Lehmann's bounds on two ¹A₁ levels of LiH₆⁷⁺ (centred octahedron, R = 1.5 bohr)

Two electrons move in the continuum around fixed nuclei: Li and H(2) are the poles of a regular octahedron and H(3), H(4), H(5) and H(6) go round its equator, all at a distance R from H(1) at its centre, where R = 1.5. In atomic units Ĥ = h₁ + h₂ + 1/r₁₂, with h = −∇²/2 − 1/r_H(1) − 3/r_Li − 1/r_H(2) − 1/r_H(3) − 1/r_H(4) − 1/r_H(5) − 1/r_H(6). Energies omit the nuclear repulsion, 5·1/1.5 + 3/1.5 + 8·1/2.1213 + 4·3/2.1213 + 2·1/3 + 3/3 ≈ 16.428. The point group is C4v, with H(1) at (0, 0, −0.33), Li at (0, 0, 1.17), H(2) at (0, 0, −1.83) and H(3) at (1.50, 0, −0.33) and the others placed by symmetry. In the sector ¹A₁ (totally symmetric), the levels are E₀ ≤ E₁ ≤ …, with each multiplet counted once. Enclose the lowest few together.

Energy bounds are rounded outwards (lower ones and ρ down, upper ones up), and certified gaps are rounded up. The height above E₀ and its percentage come from the printed bounds.

The states of h below −2.09 are counted by the eigenvalues above 1 of its Birman–Schwinger kernel. Expanding that in 1995 Sturmians, with a bound on the rest, shows that eigenvalue number 23 is at most 0.976, so there are only 22: 8×a₁ + 5×e + 2×b₁ + 2×b₂. Gaussian orbitals |i⟩ approximate those, and b₁ + e + 4×a₁ more allow for correlation. Bounds on their residuals prove h ≥ Σ eᵢ|i⟩⟨i| − 2.09(1 − P), where P projects on all 29. These are the main ones used below, with their radius about the centre of charge, their mean inverse distance from each kind of centre (which shows where they sit) and their e:

orbital | √⟨r²⟩ | ⟨1/r_H(1)⟩ | ⟨1/r_Li⟩ | ⟨1/r_H(2)⟩ | ⟨1/r_H(3)⟩ | e
1a₁ | 1.24 | 0.71 | 2.92 | 0.34 | 0.49 | −7.437
2a₁ | 1.12 | 1.42 | 0.80 | 0.63 | 0.66 | −5.382
3a₁ | 1.71 | 0.79 | 0.63 | 1.08 | 0.53 | −3.867
4a₁ | 1.9 | 0.82 | 0.62 | 0.41 | 0.57 | −3.578
5a₁ | 2.3 | 0.59 | 0.79 | 0.35 | 0.43 | −3.016
6a₁ | 2.0 | 0.65 | 0.66 | 0.86 | 0.50 | −2.816

Without repulsion a configuration has its bare energy, the sum of its e. A state with an electron outside P is only known to lie above −7.437 − 2.09 = −9.527, a ceiling on every bound from these orbitals. Bazley's projection restores part of the repulsion: by Cauchy–Schwarz, 1/r₁₂ is at least the operator that is (Q r₁₂ Q)⁻¹ on a set Q of configurations and 0 elsewhere, so that replacement lowers every level.

Alone in Q, a configuration is lifted by 1/⟨r₁₂⟩, which is less than its true ⟨1/r₁₂⟩, while the others stay at their bare energies. The lowest few are:

sector | configuration | bare | ⟨r₁₂⟩ | bare + 1/⟨r₁₂⟩ | ⟨1/r₁₂⟩
¹A₁ | (1a₁)² | −7.437 − 7.437 = −14.874 | 0.7588 | −13.56 | 1.82
¹A₁ | 1a₁ 2a₁ | −7.437 − 5.382 = −12.819 | 1.649 | −12.21 | 0.816
¹A₁ | 1a₁ 3a₁ | −7.437 − 3.867 = −11.304 | 2.312 | −10.87 | 0.633
¹A₁ | 1a₁ 4a₁ | −7.437 − 3.578 = −11.015 | 1.987 | −10.51 | 0.641
¹A₁ | (2a₁)² | −5.382 − 5.382 = −10.764 | 1.412 | −10.06 | 0.934
¹A₁ | 1a₁ 5a₁ | −7.437 − 3.016 = −10.453 | 1.914 | −9.93 | 0.746
¹A₁ | 1a₁ 6a₁ | −7.437 − 2.816 = −10.253 | 2.387 | −9.83 | 0.650

That projection supplies a ρ ≤ Eₙ. Take the lowest n Ritz functions ψ of K correlated Gaussians, with upper bounds λ and residuals r = (Ĥ − λ)ψ. If their matrix of (Ĥ − x)(Ĥ − ρ) has k negative eigenvalues, then at least k levels lie between x and ρ, so Eₙ₋ₖ > x. That is Lehmann's bound. Even with half its kinetic energy, h is certified to stay above −15. So with T the electrons' kinetic energy and any s > 0, Ĥ + c ≥ (T + s)/2 for c = 30 + s/2. Dividing the product by Ĥ + c gives a weighted bound, in which (ρ + c)μ takes the place of ‖r‖² when x is near λ, for a certified μ ≥ 2⟨r|(T + s)⁻¹|r⟩. For comparison, "one by one" estimates the gap from applying that to single functions from the top down, each taking as its ρ the better of the result for the level above and Bazley's bound on it.

¹A₁ has 12·13/2 (a₁⊗a₁) + 6·7/2 (e⊗e) + 3·4/2 (b₁⊗b₁) + 2·3/2 (b₂⊗b₂) = 108 configurations. With Q made from the lowest orbitals:

orbitals | size of Q | E₀ ≥ | E₁ ≥ | E₂ ≥
1 | 1 | −13.557 | −12.819 | −11.304
2 | 3 | −13.530 | −12.167 | −11.304
4 | 4 | −13.528 | −12.164 | −11.304
5 | 7 | −13.519 | −12.134 | −11.015
7 | 12 | −13.512 | −12.126 | −10.820
11 | 20 | −13.485 | −12.121 | −10.818
17 | 35 | −13.476 | −12.110 | −10.784
22 | 57 | −13.470 | −12.106 | −10.778
26 | 75 | −13.438 | −12.102 | −10.774
29 | 108 | −13.380 | −12.076 | −10.752

Take n = 2, ρ = −10.752, s = 10 and c = 35. In brackets is each Ritz value's gap to its weighted lower bound, with both rounded outwards:

K | λ₀ | λ₁ | seconds
4 | −13.053 (5.067) | −11.776 (4.263) | 0.6
8 | −13.183 (1.115) | −11.938 (2.163) | 1.2
16 | −13.228 (0.257) | −11.994 (0.857) | 3.3
32 | −13.238 (0.060) | −12.017 (0.174) | 8.4
64 | −13.2406 (0.0071) | −12.021 (0.026) | 31
128 | −13.24098 (0.00095) | −12.0219 (0.0031) | 120

At K = 128, the certified gaps compare with the estimates from the matrix's diagonal alone:

level | ‖r‖²/(ρ − λ) | unweighted gap | μ(ρ + c)/(ρ − λ) | weighted gap | one by one
E₀ | 1.43/2.48898 ≈ 0.57 | 0.61 | 9.70×10⁻⁵·24.248/2.48898 ≈ 0.00094 | 0.00095 | 0.0018
E₁ | 1.19/1.2699 ≈ 0.94 | 0.92 | 0.000159·24.248/1.2699 ≈ 0.0030 | 0.0031 | 0.0030

level | leading configurations (uncertified) | best enclosure | height above E₀
E₀ | (1a₁)² 92%, 1a₁ 2a₁ 5% | [−13.24193, −13.24098] | —
E₁ | 1a₁ 2a₁ 90% | [−12.0250, −12.0219] | [1.21598, 1.22003] (±0.17%)